Pairing of 27 active neutrons in orbits of a spherical Nilsson potential: quasi-spin bounds

Above a frozen core, the model keeps six levels (1d3/2, 0h11/2, 1f7/2, 0h9/2, 2p3/2, 0i13/2) at ε = 0, 1.1, 5.1, 6.4, 7.7, 7.8 MeV, with room for 2, 6, 4, 5, 2, 7 time-reversed pairs. Of the 27 neutrons, one in 1d3/2 stays unpaired (seniority 1), and its fixed energy 0 is left out. With p_j pairs in level j, and S₊ = Σ S_j₊ creating a pair in any state,
H = 2.2 p₂ + 10.2 p₃ + 12.8 p₄ + 15.4 p₅ + 15.6 p₆ − G S₊S₋, G = 1.5 MeV.
Bound the lowest energy E in this sector.

Bounds are rounded outwards (lower ones down, upper ones up), and the terms that go into them to the safe side. Gaps come from the printed numbers, unless stated otherwise.

Blocking leaves Ω = 1, 6, 4, 5, 2, 7 places for 13 pairs. The levels are quasi-spins 1/2, 3, 2, 5/2, 1, 7/2, with S_j₊S_j₋ = p_j(Ω_j − p_j + 1). The Fermi sea p = (1, 6, 4, 2, 0, 0) gives E ≤ 79.6 − 1.5·(1·1 + 6·1 + 4·1 + 2·4) = 51.1. The total quasi-spin is ≤ 25/2, so its Casimir gives S₊S₋ ≤ 13·13 = 169 and E ≥ 79.6 − 1.5·169 = −173.9. The state φ that attains 169 fills each level to 13/25, and has energy (13/25)·258 − 253.5 ≤ −119.3.

Cauchy–Schwarz. Here the hole ordering S₊S₋ = S₋S₊ + 1 does better. With weights w = 0.07, 0.21, 0.16, 0.19, 0.1, 0.27 of sum 1, S₋S₊ ≤ Σ S_j₋S_j₊/w_j, so H ≥ Σ f_j(p_j) − 1.5 with convex f_j:
f₁ = −(1.5/0.07)(p + 1)(1 − p), increments 21.4
f₂ = 2.2 p − (1.5/0.21)(p + 1)(6 − p), increments −26.4, −12.1, 2.2, 16.5, 30.8, 45.1
f₃ = 10.2 p − (1.5/0.16)(p + 1)(4 − p), increments −8.6, 10.2, 29.0, 47.7
f₄ = 12.8 p − (1.5/0.19)(p + 1)(5 − p), increments −10.9, 4.9, 20.7, 36.5, 52.3
f₅ = 15.4 p − (1.5/0.1)(p + 1)(2 − p), increments 15.4, 45.4
f₆ = 15.6 p − (1.5/0.27)(p + 1)(7 − p), increments −12.2, −1.1, 10.0, 21.2, 32.3, 43.4, 54.5
The 13 smallest increments end at 20.7 (next: 21.2) and give p = (0, 4, 2, 3, 1, 3), so E ≥ −21.43 − 62.63 − 35.85 − 24.76 − 14.6 − 42.09 − 1.5 ≥ −202.9.

Pair vibrations (RPA). Close the lowest three levels, with eleven pairs and energy 54. Let b = S_j₋/√Ω_j above and S_j₊/√Ω_j below. Then b†b is at most the number of excitations and [b, b†] ≤ 1, so Bogoliubov's sum of squares for true bosons, if stable, still bounds H from below. Give the bosons the coupling 0.1, and bound the other 1.4 of G by the Casimir. The modes solve
1/z + 6/(z − 2.2) + 4/(z − 10.2) + 5/(12.8 − z) + 2/(15.4 − z) + 7/(15.6 − z) = 1/0.1.
At z = 11.58 the left side is at most 0.087 + 0.640 + 2.899 + 4.099 + 0.524 + 1.742 < 1/0.1, so this chemical potential is stable, and the roots below that are ≤ 0.09, 2.87 and 11.18. Their shifts from the closed levels give the zero-point energy, and the two extra pairs count at the chemical potential, so E ≥ 54 + 2·11.58 − (0.09 − 0) − (2.87 − 2.2) − (11.18 − 10.2) − 1.4·169 ≥ −161.2.

Barta. No off-diagonal element of H is positive, so E is at least the least local energy Hψ/ψ of any ψ > 0. With the amplitude Π x_j^p_j on each placement of the 13 pairs, Hψ/ψ = Σ 2ε_j p_j − G[13 + (Σ p_j/x_j)(Σ (Ω_j − p_j) x_j)]. For x = 1, 0.965, 0.795, 0.739, 0.685, 0.681, the five lowest of the 986 fillings p and the highest are
(1, 6, 4, 2, 0, 0): 79.6 − 1.5·(13 + 14.9555·8.354) ≥ −127.31
(1, 6, 0, 0, 0, 6): 106.8 − 1.5·(13 + 16.0282·8.926) ≥ −127.31
(1, 6, 0, 0, 1, 5): 106.6 − 1.5·(13 + 16.0197·8.922) ≥ −127.30
(1, 6, 0, 0, 2, 4): 106.4 − 1.5·(13 + 16.01104·8.918) ≥ −127.28
(0, 0, 0, 4, 2, 7): 191.2 − 1.5·(13 + 18.6115·10.709) ≥ −127.27
(0, 2, 4, 5, 2, 0): 140 − 1.5·(13 + 16.7896·9.627) ≥ −121.96
So E ≥ −127.31.

Two-level pieces. Write H as a sum of five pieces, each with one step of the spectrum and a share of G, so that E is at least the sum of their minima. With q pairs above level k, a piece is tridiagonal in q, for two quasi-spins that Perron–Frobenius makes maximal.
k | piece | quasi-spins | q | lowest ≥
1 | 2.2 q − 0.06 S₊S₋ | 1/2, 12 | 12 to 13 | 16.75
2 | 8 q − 0.84 S₊S₋ | 7/2, 9 | 6 to 13 | −71.02
3 | 2.6 q − 0.3 S₊S₋ | 11/2, 7 | 2 to 13 | −33.22
4 | 2.6 q − 0.285 S₊S₋ | 8, 9/2 | 0 to 9 | −37.43
5 | 0.2 q − 0.015 S₊S₋ | 9, 7/2 | 0 to 7 | −1.95
Piece 1 has diagonal (16.98, 19.24) and off-diagonal −0.06·(√156). Shifted by −16.75, its pivots are 0.230, 0.048 > 0.
Piece 2 has diagonal (−23.4, −24.64, −22.52, −17.04, −8.2, 4, 19.56, 38.48) and off-diagonal −0.84·(√588, √1056, √1350, √1440, √1320, √1008, √546). Shifted by 71.02, its pivots are 47.6, 37.7, 28.7, 20.8, 14.0, 8.48, 6.70, 52 > 0.
Piece 5 has diagonal (−1.17, −1.165, −1.1, −0.975, −0.79, −0.545, −0.24, 0.125) and off-diagonal −0.015·(√546, √1008, √1320, √1440, √1350, √1056, √588). Shifted by 1.95, its pivots are 0.780, 0.628, 0.489, 0.367, 0.277, 0.310, 0.944, 1.9 > 0.
Summing all five, E ≥ −126.87.

The projected BCS state (S₁₊ + 0.95 S₂₊ + 0.76 S₃₊ + 0.71 S₄₊ + 0.66 S₅₊ + 0.66 S₆₊)¹³|blocked⟩/13! has a squared norm of about 5591, the t¹³ coefficient of (1 + t) (1 + 0.9025 t)⁶ (1 + 0.5776 t)⁴ (1 + 0.5041 t)⁵ (1 + 0.4356 t)² (1 + 0.4356 t)⁷. It has ⟨p⟩ ≈ 0.658, 3.80, 2.08, 2.43, 0.895, 3.13 and, from unrounded values, Σ 2ε_j⟨p_j⟩ ≤ 123.3489 and ⟨S₊S₋⟩ ≥ 165.35882, so E ≤ 123.3489 − 1.5·165.35882 ≤ −124.689. Barta's least and greatest local energies Hψ/ψ for a converged ψ > 0 (986 components, 50 ms) give −124.695 ≤ E ≤ −124.694, with ⟨p⟩ ≈ 0.658, 3.78, 2.09, 2.43, 0.900, 3.13. That upper bound is a gain of 175.794 MeV on the sea, of which this projected state misses 0.0028%.

The column G = 1.5 gives the gap from each lower bound above to −124.694, as a share of that gain. The other two use their own gains, and retuned, unrounded bounds.
method | G = 0.375 | G = 1.5 | G = 6 | time
Casimir | 166% | 28% | 6.3% | <1 ms
Cauchy–Schwarz | 77% | 44% | 40% | 0.1 s
bosons | 106% | 21% | 4.8% | 0.2 s
Barta | 22% | 1.5% | 0.086% | 50 ms
two-level pieces | 26% | 1.2% | 0.066% | 0.2 s